Choosing moments to bound the energy of a seven-site cluster with 12 bonds in the Hubbard model

The seven sites have one orbital each, and the 12 bonds are 1–2–…–7, 1–5, 2–6, 2–7, 4–6, 4–7 and 5–7. The Hamiltonian is H = −t Σ hᵢⱼ + U Σ nᵢ↑nᵢ↓, where hᵢⱼ = Σσ (c†ᵢσ cⱼσ + h.c.) hops along a bond. Here t = 1 and U = 8, so energies are in units of t.

E₀ is the lowest energy of this finite lattice model with eight electrons. Which of 11 families of constraints raise a lower bound on it most cheaply?

Bounds are rounded outwards (lower ones down, upper ones up), and in the table of candidates, shares between 1.5% and 2% are rounded down. Unless stated otherwise, gaps and percentages come from the printed numbers.

The one-electron levels are −3.662, −0.782, −0.618, 0, 1, 1.618 and 2.444, so eight free electrons close a shell below a gap of 1.000, at a total of −10.12. With the interaction, the best determinant found, with Sᶻ = 1, gives E₀ ≤ 3.742, and a Lanczos vector of spin 1 over 1225 determinants gives E₀ ≤ 3.173. Their difference, 0.569, serves as the correlation energy.

A ground state makes the matrix ⟨A†B⟩ positive semidefinite for A, B in any list of operators, and has ⟨A†(Σnᵢ − 8)⟩ = 0, so the least ⟨H⟩ under these conditions is a lower bound. The first list has 1, cᵢσ, nᵢ, nᵢ↑nᵢ↓, cᵢ↑cᵢ↓, the spins Sᵢ and their adjoints. Averaging over spin rotations and the four permutations of the sites that preserve H leaves 75 unknown moments, and the bound is −1.653. No state has the optimal moments found. They make site 6 empty, single and double with probabilities p₀ = 0.000, p₁ = 1.000 and p₂ = 0.000, for which Cauchy–Schwarz limits √(⟨h₂₆⟩² + ⟨h₄₆⟩² + ⟨h₅₆⟩² + ⟨h₆₇⟩²) to √(8p₁)(√p₀ + √p₂) = 0.00, yet they have √(0.549² + 0.404² + 0.404² + 1.335²) = 1.55.

At site 2 the equations of motion are
  [c₂↑, H] = −c₁↑ − c₃↑ − c₆↑ − c₇↑ + 8n₂↓c₂↑,
  [n₂↓c₂↑, H] = 8n₂↓c₂↑ − (n₂↓c₁↑ − S⁻₂c₁↓ + c†₁↓c₂↑c₂↓) − (n₂↓c₃↑ − S⁻₂c₃↓ + c†₃↓c₂↑c₂↓) − (n₂↓c₆↑ − S⁻₂c₆↓ + c†₆↓c₂↑c₂↓) − (n₂↓c₇↑ − S⁻₂c₇↓ + c†₇↓c₂↑c₂↓).
They suggest some of these 11 candidates, each taken together with adjoints, spin-rotated images and i ↔ j:
- Hubbard operators: nᵢ↓cᵢ↑ on the 7 sites
- bond hops: c†ᵢσ cⱼσ′ on the 12 bonds
- bond pairs: cᵢσ cⱼσ′ on the 12 bonds
- spin-dressed electrons: Sᶻᵢcⱼ↑ + S⁻ᵢcⱼ↓ on the 12 bonds
- charge-dressed electrons: nᵢcⱼ↑ on the 12 bonds
- spin twists: Sᵢ×Sⱼ on the 12 bonds
- spin-dressed Hubbard operators: Sᶻᵢ(nⱼ↓ − ½)cⱼ↑ + S⁻ᵢ(nⱼ↑ − ½)cⱼ↓ on the 12 bonds
- distant spin dressings: Sᶻᵢcₖ↑ + S⁻ᵢcₖ↓ on the 9 pairs i, k two bonds apart
- distant pairs: cᵢσ cₖσ′ on the 9 pairs i, k two bonds apart
- two-site density matrices: ρ ⪰ 0 on the 12 bonds
- three-site density matrices: ρ ⪰ 0 on the 22 connected triples

Each round tries every candidate left. The table gives the share of the remaining gap that it closes, and in brackets the moments that it adds. Of those that close at least 2% and a third of the round's largest share, the best per added moment is kept. A row ends when its family is kept. We stop after six rounds. Figures for sets whose bounds aren't printed use unrounded values.

candidate | round 1 | round 2 | round 3 | round 4 | round 5 | round 6
Hubbard operators | 69% (27)
bond hops | 55% (138) | 6% (128) | 1% (128) | 1% (99) | 0.2% (78) | 0.4% (78)
bond pairs | 28% (78) | 0% (68) | 0% (68) | 0% (56) | 0% (56) | 0% (56)
spin-dressed electrons | 0% (132) | 58% (146) | 47% (146)
charge-dressed electrons | 24% (126) | 17% (140) | 7% (140) | 10% (210) | 15% (241) | 8% (336)
spin twists | 0% (21) | 0% (21) | 1% (21) | 0.3% (21) | 0% (21) | 0% (9)
spin-dressed Hubbard operators | 0% (154) | 21% (146) | 10% (146) | 38% (202) | 45% (294)
distant spin dressings | 0% (88) | 21% (104) | 29% (104) | 37% (161)
distant pairs | 1.9% (51) | 0% (44) | 4% (44) | 3% (44) | 0% (37) | 0% (37)
two-site density matrices | 33% (16) | 22% (0)
three-site density matrices | 63% (535) | 47% (508) | 33% (508) | 24% (419) | 13% (397) | 16% (308)

round | added | moments | largest block | seconds for the kept set | E₀ ≥ | gap/correlation energy
1 | Hubbard operators | 102 | 8 | 0.06 | 1.681 | 262%
2 | two-site density matrices | 102 | 8 | 0.1 | 2.002 | 206%
3 | spin-dressed electrons | 248 | 18 | 0.2 | 2.558 | 108%
4 | distant spin dressings | 409 | 25 | 0.3 | 2.786 | 68%
5 | spin-dressed Hubbard operators | 703 | 35 | 0.8 | 2.961 | 37%
6 | three-site density matrices | 1011 | 35 | 1.6 | 2.994 | 31%

The spin-dressed electrons work together with the Hubbard operators: they raise the bound by under 0.001 in round 1, but by 0.866 in round 2. Once the Hubbard operators are in, the gain from three-site density matrices falls from 3.046 to 0.702. Leaving one family out of the final set multiplies its gap by 4.7 (Hubbard operators), 1.00 (two-site density matrices), 2.7 (spin-dressed electrons), 1.72 (distant spin dressings), 1.90 (spin-dressed Hubbard operators) and 1.18 (three-site density matrices).

Here are some uncertified moments of the optima found, beside the symmetry-averaged trial state's. Spin correlations are left out where the energy needn't fix them yet.

moment | round 1 | round 2 | round 6 | trial state
⟨n₁⟩ | 1.119 | 1.123 | 1.110 | 1.100
⟨n₂⟩ | 1.248 | 1.201 | 1.153 | 1.131
⟨n₄⟩ | 1.137 | 1.162 | 1.168 | 1.183
⟨n₆⟩ | 1.121 | 1.114 | 1.145 | 1.152
⟨n₁↑n₁↓⟩ | 0.141 | 0.150 | 0.137 | 0.127
⟨n₂↑n₂↓⟩ | 0.274 | 0.238 | 0.190 | 0.172
⟨n₄↑n₄↓⟩ | 0.161 | 0.192 | 0.200 | 0.215
⟨n₆↑n₆↓⟩ | 0.131 | 0.132 | 0.161 | 0.166
⟨h₁₂⟩ | 0.902 | 0.792 | 0.722 | 0.728
⟨h₁₅⟩ | 0.686 | 0.887 | 0.719 | 0.677
⟨h₂₆⟩ | 0.466 | 0.607 | 0.436 | 0.385
⟨h₄₅⟩ | 0.657 | 0.661 | 0.596 | 0.629
⟨h₄₆⟩ | 0.525 | 0.441 | 0.459 | 0.453
⟨h₆₇⟩ | 0.575 | 0.481 | 0.305 | 0.303
⟨S₁·S₂⟩ | – | – | −0.285 | −0.307
⟨S₁·S₅⟩ | – | – | −0.259 | −0.206
⟨S₂·S₆⟩ | – | – | −0.054 | −0.050
⟨S₄·S₅⟩ | – | – | −0.047 | −0.033
⟨S₄·S₆⟩ | – | – | −0.006 | 0.009
⟨S₆·S₇⟩ | – | – | 0.147 | 0.161

With the multipliers checked in interval arithmetic, the families kept give 2.994 ≤ E₀ ≤ 3.173. For other values of U, here is the bracket with the first list and Hubbard operators, and the share of it that one more family closes.

U | −8 | −2 | 1 | 2 | 4 | 16
E₀ ≤ | −35.225 | −15.385 | −7.814 | −5.724 | −2.158 | 11.911
E₀ ≥ | −36.181 | −15.624 | −7.902 | −6.124 | −3.199 | 10.321
bond hops | 5% | 19% | 36% | 33% | 9% | 8%
bond pairs | 0% | 0% | 0% | 1% | 0% | 0%
spin-dressed electrons | 20% | 44% | 76% | 80% | 64% | 61%
charge-dressed electrons | 57% | 55% | 52% | 32% | 17% | 25%
spin twists | 0% | 0% | 0% | 0% | 0% | 0%
spin-dressed Hubbard operators | 14% | 18% | 16% | 22% | 15% | 34%
distant spin dressings | 4% | 19% | 33% | 32% | 23% | 18%
distant pairs | 0% | 0% | 0% | 0% | 0% | 0%
two-site density matrices | 18% | 15% | 4% | 21% | 17% | 41%
three-site density matrices | 53% | 50% | 50% | 54% | 45% | 58%